Anticommutation bounds for the Kitaev model in a field on a 14-site fragment of the honeycomb lattice

With Pauli matrices X, Y, Z on 14 sites, H is the sum of
−3XᵢXⱼ on i–j = 1–4, 2–5, 7–10, 8–9, 11–13, 12–14
−YᵢYⱼ on i–j = 1–2, 3–4, 5–9, 6–7, 8–11, 13–14
−ZᵢZⱼ on i–j = 3–7, 4–8, 9–12, 10–11
−2Zᵢ on every site
Bound its lowest eigenvalue E₀.

Bounds, including those on the stars' eigenvalues, are rounded outwards (lower ones down, upper ones up). Percentages come from the printed bounds.

The 30 terms alone give E₀ ≥ −6×3 − 10×1 − 14×2 = −56. If strings P anticommute in pairs, (Σ cP)² = Σ c². Split H into such groups, and add up their minima:
  −3X₁X₄ − Y₃Y₄ − 2Z₄ ≥ −√14
  −3X₂X₅ − Y₁Y₂ − 2Z₂ ≥ −√14
  −3X₇X₁₀ − Y₆Y₇ − 2Z₇ ≥ −√14
  −3X₈X₉ − Y₅Y₉ − 2Z₉ ≥ −√14
  −3X₁₁X₁₃ − Y₈Y₁₁ − 2Z₁₁ ≥ −√14
  −3X₁₂X₁₄ − Y₁₃Y₁₄ − 2Z₁₄ ≥ −√14
  the 12 terms left, one by one, ≥ −20
So E₀ ≥ −6×√14 − 4×1 − 8×2 ≥ −42.450.

Halving some terms between two groups does better:
  −1.5X₁X₄ − 0.5Y₁Y₂ − 2Z₁ ≥ −√6.5
  −1.5X₁X₄ − 0.5Y₃Y₄ − 2Z₄ ≥ −√6.5
  −1.5X₂X₅ − 0.5Y₁Y₂ − 2Z₂ ≥ −√6.5
  −1.5X₂X₅ − 0.5Y₅Y₉ − 2Z₅ ≥ −√6.5
  −1.5X₇X₁₀ − 0.5Y₆Y₇ − 2Z₇ ≥ −√6.5
  −1.5X₇X₁₀ − 2Z₁₀ ≥ −2.5
  −1.5X₈X₉ − 0.5Y₅Y₉ − 2Z₉ ≥ −√6.5
  −1.5X₈X₉ − 0.5Y₈Y₁₁ − 2Z₈ ≥ −√6.5
  −1.5X₁₁X₁₃ − 0.5Y₈Y₁₁ − 2Z₁₁ ≥ −√6.5
  −1.5X₁₁X₁₃ − 0.5Y₁₃Y₁₄ − 2Z₁₃ ≥ −√6.5
  −1.5X₁₂X₁₄ − 0.5Y₁₃Y₁₄ − 2Z₁₄ ≥ −√6.5
  −1.5X₁₂X₁₄ − 2Z₁₂ ≥ −2.5
  −0.5Y₃Y₄ − 2Z₃ ≥ −√4.25
  −0.5Y₆Y₇ − 2Z₆ ≥ −√4.25
  the 4 terms left, one by one, ≥ −4
So E₀ ≥ −10×√6.5 − 2×2.5 − 2×√4.25 − 4×1 ≥ −38.619.

Or split H into stars, each with the field on a site and half of each of its bonds. Their lowest eigenvalues are at least −2.55 for {1,2,3,5,13,14}, −2.959 for {4,7,8,9,11}, −2.062 for {6} and −2.916 for {10,12}, so E₀ ≥ −37.989.

From above, take a stabilizer state with Z₁ = Z₂ = Z₃ = Z₄ = Z₅ = Z₆ = Z₇ = Z₈ = Z₉ = Z₁₀ = Z₁₁ = Z₁₂ = Z₁₃ = Z₁₄ = +1. Then Z₃Z₇ = Z₃·Z₇ = +1, Z₄Z₈ = Z₄·Z₈ = +1, Z₉Z₁₂ = Z₉·Z₁₂ = +1 and Z₁₀Z₁₁ = Z₁₀·Z₁₁ = +1. The other 12 terms average 0, as each anticommutes with one of these (X₁X₄ with Z₁, X₂X₅ with Z₂, X₇X₁₀ with Z₇, X₈X₉ with Z₈, X₁₁X₁₃ with Z₁₁, X₁₂X₁₄ with Z₁₂, Y₁Y₂ with Z₁, Y₃Y₄ with Z₃, …). So E₀ ≤ −14×2 − 4×1 = −32.

A Lanczos vector on 16,384 states certifies E₀ ≤ −37.44368. Relative to that upper bound, the groups are 3.1% off, the stars 1.5% and the stabilizer state 15%. A moment bound minimizes ⟨H⟩ requiring only ⟨O†O⟩ ≥ 0, for O in the span of 1 and:
  the 42 single Paulis (221 moments after symmetry): E₀ ≥ −38.689, 3.3% off
  the 30 terms, knowing only which anticommute (Lovász): E₀ ≥ −37.868, 1.1% off
  the terms, with their true products (406 moments): E₀ ≥ −37.560, 0.31% off
  + all strings on a site or bond (2629 moments, 6 s): E₀ ≥ −37.4466, 0.0078% off
  + products of touching terms (3251 moments, 9 s): E₀ ≥ −37.4446, 0.0025% off

Uncertified means of each type of term:
term | Lovász | last relaxation | a ground state
XX | 0.534 | 0.506 | 0.505
YY | 0.185 | 0.159 | 0.159
ZZ | 0.839 | 0.781 | 0.781
Z | 0.850 | 0.866 | 0.867